How much charge puts LiHe⁴⁺'s 5gγ level at −0.28125?

An electron in ℝ³ has H = −½Δ − λ(3/r_A + 2/r_B) in atomic units, with A and B fixed 4 apart. 5gγ is the lowest level with axial angular momentum 4. We enclose the coupling λ at which its energy is −0.28125.

Bounds are rounded outwards (lower ones down, upper ones up), and the denominator ⟨P·WP⟩ is rounded down. Gaps come from the printed bounds.

Put ξ = (r_A+r_B)/4, η = (r_B−r_A)/4 and ψ = (x+iy)⁴e^(−1.5ξ)P(ξ,η), with AB along z. Times 2r_Ar_B, the equation becomes LP = λWP, with W = 20ξ + 4η ≥ 16 and
LP = −(ξ²−1)(P_ξξ − 3P_ξ) − 10ξ(P_ξ − 1.5P) − (1−η²)(P_ηη − 2.25P) + 10ηP_η.
L is symmetric for the weight [(ξ²−1)(1−η²)]⁴e^(−3ξ), under which ξ and η are independent, with ⟨ξ⟩ = 1317/392, ⟨ξ²⟩ = 2391/196, ⟨ξ³⟩ = 8023/168, ⟨ξ⁴⟩ = 59089/294, ⟨η²⟩ = 1/11, ⟨η⁴⟩ = 3/143, ⟨η⁶⟩ = 1/143 and ⟨η⁸⟩ = 7/2431.

λ is the lowest eigenvalue of this problem, and Temple's bound needs a floor ρ under the second. The values of 1/λ are the eigenvalues of the attraction relative to −½Δ + 0.28125. For one charge Z they are (4/3)Z times 1/5 (once), 1/6, 1/7, …, from hydrogen's levels at m = 4. By Weyl's inequality, the sum's second is at most A's second plus B's first. So 1/λ₂ ≤ (4)(1/6) + (8/3)(1/5), and ρ = 5/6 will do. Adding the two top ones already gives λ ≥ 3/4.

L acts as
L(1) = 2.25 + 15ξ − 2.25η²,
L(η) = 12.25η + 15ξη − 2.25η³,
L(ξ) = −3 − 7.75ξ + 18ξ² − 2.25ξη²,
L(η²) = −2 + 24.25η² + 15ξη² − 2.25η⁴,
so P = 16 + ξ + 6η + 3η² has LP = 27 + 232.25ξ + 73.5η + 18ξ² + 90ξη + 36.75η² + 42.75ξη² − 13.5η³ − 6.75η⁴ and WP = 320ξ + 64η + 20ξ² + 124ξη + 24η² + 60ξη² + 12η³.
Then ⟨P·LP⟩/⟨P·WP⟩ ≈ 21026.308/27003.691, the mean, is between 0.778645 and 0.778646, so λ ≤ 0.778646. The residual f = LP − 0.78WP is
27 − 17.35ξ + 23.58η + 2.4ξ² − 6.72ξη + 18.03η² − 4.05ξη² − 22.86η³ − 6.75η⁴.
Averaged over η, f² is about 846.697 − 1033.79ξ + 455.036ξ² − 85.0473ξ³ + 5.76000ξ⁴, and its exact coefficients give ⟨f²⟩ ≤ 20.6. The variance is at most ⟨f²/W⟩/⟨P·WP⟩, and W ≥ 16 puts that under 20.6/(16×27003.691) ≤ 4.77×10⁻⁵. Temple's bound, mean − variance/(ρ − mean), is λ ≥ 0.778645 − 4.77×10⁻⁵/(5/6 − 0.778646) ≥ 0.77777.

Goerisch's device recovers what W ≥ 16 wastes: for any polynomial w, ⟨f²/W⟩ ≤ 2⟨fw⟩ − ⟨Ww²⟩ + ⟨(f−Ww)²⟩/16. From 1.29 at w = 0, the best w of degrees (0,1) in ξ and η gives 0.988 (λ ≥ 0.777975), (1,2) gives 0.685 (λ ≥ 0.778181), (1,4) gives 0.632 (λ ≥ 0.778217), (2,6) gives 0.331 (λ ≥ 0.778420) and (4,8) gives 0.271 (λ ≥ 0.778461).

At w = 0, dropping any term but the 16 from 16 + ξ + 6η + 3η² leaves [0.763, 0.780] without 6η, [0.7729, 0.7791] without ξ and [0.7757, 0.7788] without 3η².

Lehmann's method maximizes Temple's bound over all P of given degrees in ξ and η, still with ρ = 5/6. The small w has the same degrees as P, and the large w, which the gap refers to, one more in ξ and two more in η. Each row raises whichever degree turns out to help more.
degrees | λ ≥ (small w) | λ ≥ (large w) | λ ≤ | gap/λ | time
(0,0) | 0.7584 | 0.7740 | 0.7805 | 0.83% | 2 ms
(0,1) | 0.7721 | 0.7767 | 0.7791 | 0.31% | 3 ms
(1,1) | 0.77644 | 0.77804 | 0.77873 | 0.089% | 6 ms
(1,2) | 0.77825 | 0.77848 | 0.77864 | 0.021% | 10 ms
(2,2) | 0.778528 | 0.778588 | 0.778620 | 0.0041% | 20 ms
(3,2) | 0.778562 | 0.778602 | 0.778619 | 0.0022% | 40 ms
(3,3) | 0.7786088 | 0.7786136 | 0.7786173 | 0.00048% | 70 ms
(4,3) | 0.7786144 | 0.7786161 | 0.7786172 | 0.00014% | 0.1 s
(5,3) | 0.77861552 | 0.77861664 | 0.77861714 | 6.4×10⁻⁵% | 0.2 s

By scaling, charges 3 and 2 at the distance 4λ have the energy (−0.28125)/λ². By the virial theorem, distance times energy falls as they part, so LiHe⁴⁺ at 4 has 5gγ below (−0.28125)/0.778618 ≤ −0.3612.